A donor in a parabolic wire

The confinement has ω_x = 0.4 and ω_y = 0.4. In effective atomic units and without spin, H = ½p² + 0.08x² + 0.08y² − 1/r. Enclose E, the lowest level with L_z = m = 0 and even parity under z → −z, in the 3D continuum.

Bounds, including intermediate ones, are rounded outwards (lower ones down, upper ones up), and each ε up to which W ≥ 0 is proved is rounded down. Gaps and percentages come from the printed numbers.

Expanded, H = H₀ − 1/r with H₀ = ½p² + 0.08ρ², where ρ² = x² + y². Its transverse frequency is 0.4. Its spectrum in the sector starts at E₀ = 0.4.

Dropping the harmonic terms leaves the Coulomb level n = 1, so E ≥ −1/2. Giving 0.445p² to the attraction puts its level n = 1 at −0.5/0.89. Then H₀ − 0.445p² starts at 0.4·√0.11 ≥ 0.1326. Together, E ≥ −0.4292. From above, the trial function e^(−λr) with nℓ = 1s has ⟨H⟩ = 0.5λ² − λ + 0.16/λ², and λ = 1.2 gives E ≤ −0.3688.

To prove E ≥ ε, show that H − ε has no negative eigenvalue. For a share t of the kinetic energy, write H − ε = [t(p² + λ²)/2 − 1/r] + W. The bracket is diagonal in the Sturmians, which are Coulomb functions with the common exponent λ and ⟨1/r⟩ = 1. Its entries are tλn − 1, with n = radial nodes + ℓ + 1, so only the first few are negative. If W ≥ 0, then W ≥ WP(PWP)⁻¹PW for any projector P (Aronszajn), and with P on a few Sturmians that leaves a finite matrix. For one function φ, with w = ⟨s, Wφ⟩ on each Sturmian s, the determinant changes sign, so that one negative eigenvalue is lifted, if ⟨φ, Wφ⟩ + Σw²/(tλn − 1) < 0. Sturmians left out of a table have w = 0.

Take t = 0.71, λ = 1.3 and ε = −0.3865. Then H₀ − 0.355p² starts at 0.4·√0.29 ≥ 0.21540. That is at least ε + tλ²/2 = 0.21345, so W ≥ 0. For the single Sturmian φ with nℓ = 1s,
  Wφ = [0.377/r − 0.4585 + 0.08ρ²]φ.
The table has each operator's element between s and φ at λ = 1. By scaling, w is their sum with the weights −0.4585/1.3 ≈ −0.352692 and 0.08/1.3³ ≈ 0.0364133, plus 0.377 for s = φ.
s (nℓ) | overlap | ρ² | w | tλn − 1 | w²/(tλn − 1)
1s | 1 | 2 | 0.097135 | −0.077 | −0.12254
2s | −√2/2 | −3√2 | 0.094902 | 0.846 | 0.010646
3s | 0 | 2√3 | 0.12614 | 1.769 | 0.0089945
3d | 0 | −√6 | −0.089194 | 1.769 | 0.0044972
4s | 0 | −1 | −0.036413 | 2.692 | 4.93e-4
4d | 0 | 1 | 0.036413 | 2.692 | 4.93e-4
The last column and ⟨φ, Wφ⟩ = 0.097135 add up to −2.8e-4 < 0. That lifts the bracket's only negative entry, so E ≥ −0.3865.

A mixture φ = Σ c·s does better, at t = 0.87, λ = 1.1 and ε = −0.385. Then H₀ − 0.435p² starts at 0.4·√0.13 ≥ 0.14422. That covers ε + tλ²/2 = 0.14135. With ⟨X⟩ for ⟨s, Xφ⟩ at λ = 1.1,
  w = ⟨s, Wφ⟩ = 0.143·n·c − 0.22⟨1⟩ + 0.08⟨ρ²⟩.
s (nℓ) | c | ⟨1⟩ | ⟨ρ²⟩ | w | tλn − 1 | w²/(tλn − 1)
1s | 8 | 6.630 | 8.833 | 0.3920 | −0.043 | −3.574
2s | 1 | −3.324 | −14.98 | −0.1811 | 0.914 | 0.03588
3s | 0 | −1.1134 | 6.0983 | 0.7328 | 1.871 | 0.2870
3d | 0 | 0 | −8.216 | −0.6573 | 1.871 | 0.2309
4s | 0 | 0 | 3.552 | 0.2842 | 2.828 | 0.029
4d | 0 | 0 | −0.3646 | −0.02917 | 2.828 | 3.0e-4
5s | 0 | 0 | −2.376 | −0.1901 | 3.785 | 0.0095
5d | 0 | 0 | 1.988 | 0.1590 | 3.785 | 0.0067
Here Σ cw = 2.955 and the last column sums to −2.975. Their total is negative, so E ≥ −0.385.

Now P takes all Sturmians with n ≤ N. The upper bound is Rayleigh–Ritz's in the same shells, with its own λ, and both are checked in interval arithmetic.
N | functions | λ | t | lower | upper | gap/binding | seconds, given λ
1 | 1 | 1.3 | 0.71 | −0.3863 | −0.368 | 0.023 | 0.02
2 | 2 | 1.7 | 0.468 | −0.3846 | −0.3766 | 0.010 | 0.03
3 | 4 | 1.4 | 0.636 | −0.38270 | −0.38169 | 0.0013 | 0.03
5 | 9 | 1.4 | 0.63 | −0.382321 | −0.382259 | 7.9e-5 | 0.02
7 | 16 | 2 | 0.35 | −0.3822862 | −0.3822811 | 6.5e-6 | 0.03
10 | 30 | 2 | 0.35 | −0.382283434 | −0.382283367 | 8.6e-8 | 0.03
The binding energy obeys 0.782283367 ≤ E₀ − E ≤ 0.782283434, and relative gaps use its lower end. The earlier lower bounds fall short of the best upper one by 15% (free atom), 6.0% (shared kinetic energy), 0.54% (one-function projection) and 0.35% (mixture). For a host like CdTe (mass 0.1, permittivity 10) the energy unit is 27.2 meV, so this level lies about 21.3 meV below E₀.

Perturbation theory from −1/2 adds 0.16 at first order, and −172/1875 (ℓ = 0) and −8/375 (ℓ = 2) at second order. Its total, −0.4531, is below the best lower bound by 9.1% of the binding energy.

At N = 5 and λ = 1.4, a small t leaves more Sturmians with tλn < 1, and a large t makes W ≥ 0 fail sooner:
t | 1/(tλ) | W ≥ 0 is proved up to ε = | lower
0.06 | 11.9 | 0.3290 | none found
0.2 | 3.57 | 0.1617 | −0.38265
0.3 | 2.38 | 0.0406 | −0.38245
0.63 | 1.13 | −0.3741 | −0.382321
0.81 | 0.882 | −0.6195 | −0.620

The best Ritz function's moments (uncertified), with the first trial's in brackets, are ⟨1/r⟩ ≈ 1.15 (1.20), ⟨ρ²⟩ ≈ 1.21 (1.39) and ⟨z²⟩ ≈ 0.790 (0.694). The weights of ℓ = 0, 2 and 4 are 0.9955, 0.0044 and 7.2e-5.

Other levels, bounded the same way:
sector | level | lower | upper | level − E ≥ | ≤
m = 0, odd in z | 1 | 0.15170 | 0.15171 | 0.53398 | 0.53400
m = 1, even in z | 1 | 0.38139 | 0.38143 | 0.76367 | 0.76372
m = 1, odd in z | 1 | 0.60520 | 0.60521 | 0.98748 | 0.98750

Varying a factor on the confining frequencies:
factor | E₀ | binding at least | at most
0.3 | 0.12 | 0.60635 | 0.60636
0.7 | 0.28 | 0.71561 | 0.71563
1 | 0.4 | 0.78228 | 0.78229
1.4 | 0.56 | 0.85823 | 0.85825